Width of the second band of the optical superlattice −2 cos 2x + cos 4x

An atom on the infinite line has H = −d²/dx² + V with V = −2 cos 2x + cos 4x, of period π, in recoil units. Bound the width of band 2, counting the lowest as 1.

Bounds are rounded outwards (lower ones down, upper ones up). Percentages, and bounds on the width for this V, come from the printed numbers.

V is even, so by Floquet theory gap n lies between the levels aₙ and bₙ that grow out of cos nx and sin nx. Band 2 runs from max(a₁, b₁) to min(a₂, b₂), and bounding all four as below shows that these are b₁ and b₂. Subdividing the period proves V ≥ v = −1.51, against −3 from the amplitudes alone.

b₁ is the lowest level among sin x, sin 3x, sin 5x, …, where
V sin x = sin x − 1.5 sin 3x + 0.5 sin 5x
V sin 3x = −1.5 sin x − sin 5x + 0.5 sin 7x
V sin 5x = 0.5 sin x − sin 3x − sin 7x + 0.5 sin 9x
Twice the mean of f(H − E)g, for f and g up to sin 5x, is the matrix

  [2 − E, −1.5, 0.5]
  [−1.5, 9 − E, −1]
  [0.5, −1, 25 − E]

At E = 1.689 its pivots in Gaussian elimination (exact in sign) are 0.311, 0.0763 and −3.62. As one is negative, min–max gives b₁ < 1.689. On the omitted waves H − E ≥ q² + v − E, where q ≥ 7 is the wave number. So the Schur complement is at least the matrix minus Σ uuᵀ/(q² + v − E), with u each wave's column of couplings. For the lower bound take E = 1.688:

omitted | u | denominator
sin 7x | (0, 0.5, −1) | 49 − 1.51 − 1.688 = 45.802
sin 9x | (0, 0, 0.5) | 81 − 1.51 − 1.688 = 77.802

The entries that change are
(2, 2): 7.312 − 0.25/45.802 ≈ 7.30654
(2, 3): −1 + 0.5/45.802 ≈ −0.98908
(3, 3): 23.312 − 1/45.802 − 0.25/77.802 ≈ 23.28695

The pivots become 0.312, 0.0950 and 1.42. As none is negative, b₁ ≥ 1.688.

b₂ is the lowest level among sin 2x, sin 4x, sin 6x, …, where
V sin 2x = −0.5 sin 2x − sin 4x + 0.5 sin 6x
V sin 4x = −sin 2x − sin 6x + 0.5 sin 8x
V sin 6x = 0.5 sin 2x − sin 4x − sin 8x + 0.5 sin 10x
Up to sin 6x the matrix is

  [3.5 − E, −1, 0.5]
  [−1, 16 − E, −1]
  [0.5, −1, 36 − E]

At E = 3.416 its pivots are 0.0840, 0.679 and −6.50. As one is negative, b₂ < 3.416. For the lower bound take E = 3.415:

omitted | u | denominator
sin 8x | (0, 0.5, −1) | 64 − 1.51 − 3.415 = 59.075
sin 10x | (0, 0, 0.5) | 100 − 1.51 − 3.415 = 95.075

The entries that change are
(2, 2): 12.585 − 0.25/59.075 ≈ 12.5808
(2, 3): −1 + 0.5/59.075 ≈ −0.9915
(3, 3): 32.585 − 1/59.075 − 0.25/95.075 ≈ 32.5654

The pivots become 0.0850, 0.816 and 0.313. As none is negative, b₂ ≥ 3.415.

So 1.726 ≤ b₂ − b₁ ≤ 1.728. With other numbers of waves in each sector:

waves | b₁ | b₂ | uncertainty/width | time
1 | [1.60, 2.01] | [3.401, 3.501] | 30% | 5 ms
2 | [1.6880, 1.6922] | [3.4148, 3.4206] | 0.58% | 2 ms
3 | [1.68823, 1.68852] | [3.415052, 3.415099] | 0.020% | 2 ms
4 | [1.68824751, 1.68824773] | [3.41505398, 3.41505432] | 3.2×10⁻⁵% | 5 ms

The width therefore lies in [1.72680625, 1.72680681], about 58% of the free value 4 − 1. Against b₂ ≈ 3.415053986 (from a more precise calculation), the upper bound from three waves, 3.415098962, is 0.000044976 too high and the lower one, 3.415052730, is 0.000001256 too low. Using the smallest denominator throughout would leave it 0.000001523 too low. Aronszajn's projection of V − v on the same waves leaves it 0.000000586 too low.

A band's Wannier function is centred on x = 0 if its two edges have the same parity, and on π/2 otherwise (Kohn, Zak). Certified with up to 24 waves, and rounded outwards:

band | bottom | top | centre
1 | a₀ ≥ −0.419 | a₁ ≤ −0.035 | 0
2 | b₁ ≥ 1.688 | b₂ ≤ 3.416 | 0
3 | a₂ ≥ 4.783 | a₃ ≤ 8.958 | 0
4 | b₃ ≥ 9.229 | b₄ ≤ 16.022 | 0

Changing one amplitude:

amplitude of cos 4x | width of band 2
−1 | [2.00, 2.01]
0 | [2.05, 2.06]
0.5 | [1.88, 1.89]
1 | [1.72, 1.73]
2 | [1.45, 1.46]
3 | [1.22, 1.23]